A particle in an octomino

· · A · ·
B C D E F
G · · · ·
H · · · ·

A to H are unit squares. Bound the lowest eigenvalue λ of the continuum −∇² in the lettered region, with ψ = 0 on its walls. Which shared edges matter most to the lower bound?

Bounds are rounded outwards (lower ones down, upper ones up). Gaps, losses and percentages come from the printed bounds.

Enlarging the region lowers λ, so the enclosing 5×4 box gives λ ≥ π²(1/25 + 1/16) ≥ 1.011. Rounding it into a disc of the same area 8 also lowers it (Faber–Krahn), so λ ≥ 2.4048²π/8 ≥ 2.271. Along a wall-to-wall chord of length ℓ, the kinetic energy is at least π²/ℓ² per unit probability. Summed over the axis-parallel chords through a point, 1/ℓ² is 1/25 + 1/9 = 34/225 in B; 1/25 + 1/4 = 29/100 in D; 1/25 + 1 = 26/25 in C, E and F; 1/9 + 1 = 10/9 in G and H; 1/4 + 1 = 5/4 in A. So λ ≥ 34π²/225 ≥ 1.491.

The inscribed 5×1 rectangle BCDEF gives λ ≤ 26π²/25 ≤ 10.27. A better trial state mixes the normalized ground states of three rectangles, each extended by zero: u₁ on BCDEF (5×1, level 10.27), u₂ on BGH (1×3, level 10.97) and u₃ on AD (1×2, level 12.34). Where they overlap, (∫uᵢuⱼ, ∫∇uᵢ·∇uⱼ) is (0.0624, 0.0931) for u₁u₂; (0.338, 0.970) for u₁u₃. These are rounded to the safe side, and ψ = 5u₁ + u₂ + 3u₃ has ∫ψ² ≥ 45.764 and ∫|∇ψ|² ≤ 408.811, so λ ≤ 8.934.

Hersch's method gives each shared edge its own number p, and adds p∫ψ² over that edge to the energy on one side and −p∫ψ² on the other, which changes nothing in total. Each square then separates into intervals with these Robin coefficients at their ends (∞ at walls), and λ is at least the lowest square's level. The table gives each interval's two coefficients and its ground state, with rounded constants and coordinates measured within the square, and adds up the exact levels, each rounded down.

square | x ends: ground state | y ends: ground state | level ≥
A | (∞, ∞): sin(πx) | (−1.7, ∞): sinh(1.55(1−y)) | 9.86 − 2.42 = 7.44
B | (∞, 0.1): sin(1.63x) | (1.6, ∞): sin(2.20(1−y)) | 2.66 + 4.83 = 7.49
C | (−0.1, −1.4): cosh(1.55x − 0.065) | (∞, ∞): sin(πy) | −2.41 + 9.86 = 7.45
D | (1.4, 1.6): cos(1.54x − 0.74) | (∞, 1.7): sin(2.22y) | 2.37 + 4.94 = 7.31
E | (−1.6, 1.7): sinh(1.60(1−x) + 1.7) | (∞, ∞): sin(πy) | −2.55 + 9.86 = 7.31
F | (−1.7, ∞): sinh(1.55(1−x)) | (∞, ∞): sin(πy) | −2.42 + 9.86 = 7.44
G | (∞, ∞): sin(πx) | (1.7, −1.6): sinh(1.60y + 1.7) | 9.86 − 2.55 = 7.31
H | (∞, ∞): sin(πx) | (∞, −1.7): sinh(1.55y) | 9.86 − 2.42 = 7.44

Hence λ ≥ 7.31, set by D, E and G. Subdividing tightens this. Each row below uses the optimal p on its grid for the lower bound, and Rayleigh–Ritz with piecewise biquadratic functions for the upper one. Graded parts grow as 1:3:5:… from both ends.

parts per side | numbers p | functions | lower | upper | gap/upper | time
1 | 7 | 15 | 7.36 | 8.25 | 11% | 6 ms
2 equal | 46 | 93 | 7.47 | 8.12 | 8.0% | 10 ms
4 equal | 220 | 441 | 7.72 | 8.05 | 4.1% | 30 ms
8 equal | 952 | 1905 | 7.87 | 8.02 | 1.9% | 80 ms
8 graded | 952 | 1905 | 7.939 | 8.005 | 0.82% | 80 ms
16 graded | 3952 | 7905 | 7.983 | 8.003 | 0.25% | 0.4 s

The certificate's 7.31 closes 88% of the gap between Faber–Krahn's 2.271 and the upper bound 8.003.

The undivided squares give 7.366 with optimal p. Here one edge at a time is held at p = 0, a plain Neumann cut, and the others are re-optimized.

edge | size of its best p | λ ≥ | loss
A–D | 1.72 | 5.509 | 1.857
D–E | 1.59 | 6.319 | 1.047
C–D | 1.45 | 6.332 | 1.034
B–G | 1.59 | 7.041 | 0.325
B–C | 0.04 | 7.311 | 0.055
E–F | 1.72 | 7.320 | 0.046
G–H | 1.72 | 7.361 | 0.005